The spin of six strongly repelling electrons on a seven-site cluster with 18 bonds

The seven sites have one orbital each, and the 18 bonds are 1–2–3–4–5, 1–3, 1–4, 1–5, 1–6, 1–7, 2–4, 2–5, 2–6, 2–7, 3–5, 3–6, 3–7, 4–6 and 4–7. The Hamiltonian is H = −Σ tᵢⱼhᵢⱼ + U Σ nᵢ↑nᵢ↓, where hᵢⱼ = Σσ (c†ᵢσ cⱼσ + h.c.) hops along a bond. The hopping tᵢⱼ is −0.5 on 1–2, 1–3, 1–4, 2–3, 2–4 and 3–4, and −1 on the other bonds.

This finite Hubbard model holds six electrons, and E(S) is its lowest energy with total spin S. Which spin does the ground state have at large U, and from which U on can that be proved?

Each U that suffices for the proof is rounded up, and any U up to which a trial state wins is rounded down. Ratios come from the printed numbers.

The one-electron levels are −2.79436, −0.50000 (three times), 0 (twice) and 4.29436. The fully polarized state fills the lowest six, for an energy of −4.2944 at any U. There is one hole, and the product of the matrix elements −t is positive around every loop, so Nagaoka's theorem puts that state among the lowest at U = ∞. Let T be the hopping, P project on states with no doubly occupied site, and Q = 1 − P. At U = ∞ only PTP is left.

S | multiplets in P | in Q | lowest of T | lowest of PTP
0 | 35 | 455 | −7.5887 | −2.56155
1 | 63 | 525 | −7.5887 | −3.20012
2 | 35 | 105 | −7.0887 | −3.84233
3 | 7 | 0 | −4.2944 | −4.29436

The septet wins at U = ∞, and since that state feels no repulsion, its energy E* ≈ −4.29436 is an upper bound at every U. For another spin, let γ be the height of PTP above E*, and κ the depth of T below E*, so that Q(H − E*)Q ≥ U − κ. With B = QTP, the Schur complement shows that this spin lies above E* once U > κ + ‖B(PTP − E*)⁻¹B†‖, and more crudely once U > κ + ‖B‖²/γ. For S = 2 the crude value is about 2.7943 + 16.685/0.45203. Keeping all of QHQ gives the exact U at which the spin passes E*. Each value is rounded up and verified (0.4 s in all), and covers every larger U.

S | κ | γ | ‖B‖² | U that suffices: crude | with the resolvent | with all of QHQ
0 | 3.2943 | 1.73281 | 28.849 | 20.0 | 11.3 | 5.89
1 | 3.2943 | 1.09424 | 25.000 | 26.2 | 15.6 | 9.88
2 | 2.7943 | 0.45203 | 16.685 | 39.8 | 18.9 | 14.8

So the ground state is a septet for every U ≥ 14.8. The crude test asks for 2.7 times that, and the resolvent for 1.28 times. A trial state with S = 2 beats E* at U = 14.7 and below. Uncertified values of E(S) − E*, for the spins that depend on U, are:

U | S = 0 | S = 1 | S = 2
0.5 | −2.661 | −2.655 | −2.477
1 | −2.065 | −2.200 | −2.185
2 | −1.362 | −1.718 | −1.683
5 | −0.209 | −0.751 | −0.766
10 | 0.604 | 0.012 | −0.206
20 | 1.138 | 0.554 | 0.116
50 | 1.491 | 0.926 | 0.317

Other electron numbers N < 7 go the same way.

N | E* | other S | κ | γ | ‖B‖² | U with the resolvent | with all of QHQ
2 | −4.6489 (S = 0) | 1 | −1.3545 | 1.3545 | 0.00 | 0 | 0
3 | −4.8922 (S = 1/2) | 3/2 | −1.0978 | 1.0978 | 0.00 | 0 | 0
4 | −5.1835 (S = 0) | 1 | 1.4052 | 0.1718 | 21.00 | 28.6 | 23.9
4 | the same | 2 | −0.8891 | 0.8891 | 0.00 | 0 | 0
5 | −4.5293 (S = 3/2) | 1/2 | 2.5594 | 0.0098 | 25.17 | 514 | 509
5 | the same | 5/2 | −0.2349 | 0.2349 | 0.00 | 0 | 0